The ³L terms of f⁶ with a reversed quadrupole force: a test of Hund's first rule by pair counting

Six electrons occupy the 14 states of one l = 3 shell, without spin–orbit coupling. They interact with the Slater–Condon parameters F₂ = −20, F₄ = 9 and F₆ = 1 (F₂ = F²/225, F₄ = F⁴/1089, F₆ = F⁶/7361.64, and F⁰ is dropped). Bound E, the lowest of the three ³L terms, and compare it with the term that Hund's rules pick.

Bounds are rounded outwards (lower ones down, upper ones up). Gaps and percentages come from the printed numbers.

H = Σ V_λ n_λ, where n_λ counts the pairs of orbital angular momentum λ, and the V_λ for λ = 0, 1, … are
¹S: 60 F₂ + 198 F₄ + 1716 F₆ = 2298
³P: 45 F₂ + 33 F₄ − 1287 F₆ = −1890
¹D: 19 F₂ − 99 F₄ + 715 F₆ = −556
³F: −10 F₂ − 33 F₄ − 286 F₆ = −383
¹G: −30 F₂ + 97 F₄ + 78 F₆ = 1551
³H: −25 F₂ − 51 F₄ − 13 F₆ = 28
¹I: 25 F₂ + 9 F₄ + F₆ = −418
Hund's term ⁷F occurs once and contains the determinant with m = 3, 2, 1, 0, −1, −2 up. That has n₁ = 15/7, n₃ = 5 and n₅ = 55/7, so E(⁷F) = −5745.

Minimizing ⟨H⟩ over mean n_λ ≥ 0, under conditions that every state obeys, bounds E from below. Of the 15 pairs, spin 1 makes Y = n₁ + n₃ + n₅ = S(S + 1)/2 + 3·6·4/8 = 10 triplets. L = 8 fixes X = 2 n₁ + 6 n₂ + 12 n₃ + 20 n₄ + 30 n₅ + 42 n₆ at 72 + 6·4·12 = 360. So E ≥ −12085, at n₁ = 75/14, n₅ = 65/14 and n₆ = 5. The squares of the charge and spin multipoles of rank k ≤ 6 can't be negative: G_k = 6 + 2 Σ R_k n_λ ≥ 0 and G′_k = 18 + 2 (Σ_(λ odd) − 3 Σ_(λ even)) R_k n_λ ≥ 0, with the 6j symbol R_k = 7(−1)^λ{3 3 λ; 3 3 k}. With v particles unpaired (the seniority), the quasi-spin Casimir gives n₀ = (6 − v)(10 − v)/28. The levels divide into 1 with v = 4 and 2 with v = 6, so n₀ ≤ 3/7.

Each step imposes the violated condition that raises the bound most.
1. G′₁ = 18 + (36 n₀ − 11 n₁ + 27 n₂ − 6 n₃ + 6 n₄ + 3 n₅ − 27 n₆)/6 is −12 there. Imposing G′₁ ≥ 0 gives E ≥ −9757, at n₁ = 57/14, n₂ = 1, n₅ = 83/14 and n₆ = 4. In its place, G₆ (which was −2.1) would give −10302 and G₃ (which was −2.3) would give −11126.
2. G₃ = 6 − (6 n₀ + 3 n₁ − n₂ − 3 n₃ − n₄ + 3 n₅ − n₆)/3 is −7/3 there. Imposing G₃ ≥ 0 gives E ≥ −8798, at n₁ = 93/28, n₂ = 1, n₃ = 7/6, n₅ = 463/84 and n₆ = 4.
Now all 12 hold. The linear program's multipliers give a certificate, in which no term after the first is negative in this sector. Using Σ n_λ = 15,
H = −8798 + 3836 n₀ + (6160/3) n₄ + 194 G′₁ + 411 G₃ + 652 (Y − 10) + (157/3) (X − 360) ≥ −8798.

The best ³L vector in 9 determinants, with n_λ ≈ 0.03, 1.52, 1.02, 2.72, 0.92, 5.76, 3.02, gives E ≤ −4075. Its excess of 4723 over −8798 comes from the certificate's terms (multiplier times value in the unrounded state), led by (6160/3)·0.920 for n₄ (40%), 194·7.51 for G′₁ (31%), 411·3.03 for G₃ (26%) and 3836·0.0348 for n₀ (3%). The linear program (2 ms) leaves a gap of 283% of 1670, that vector's distance to ⁷F. For O cubic in the fermion operators, O†O + OO† ≥ 0 has no three-body part. These T1 and T2 conditions (90 ms) raise the bound to −5812 (gap 104%).
So −67 ≤ E − E(⁷F) ≤ 1670, with the lower bound from the run with T1 and T2, whose own certificate isn't printed. That leaves their order unproved.

Lower and upper bounds on the lowest term of each of these types, measured from ⁷F:
term | how many | linear program | + T1, T2 | at most
³F | 9 | −5636 | −3719 | −1997
³G | 7 | −5449 | −3278 | −525
³H | 9 | −5214 | −2662 | −965
³I | 6 | −4623 | −1922 | 328
³K | 6 | −3891 | −1058 | 571
³L | 3 | −3053 | −67 | 1670
³M | 3 | −2111 | 1067 | 2404
³N | 1 | −1065 | 2333 | 4368
³O | 1 | 87 | 3796 | 4577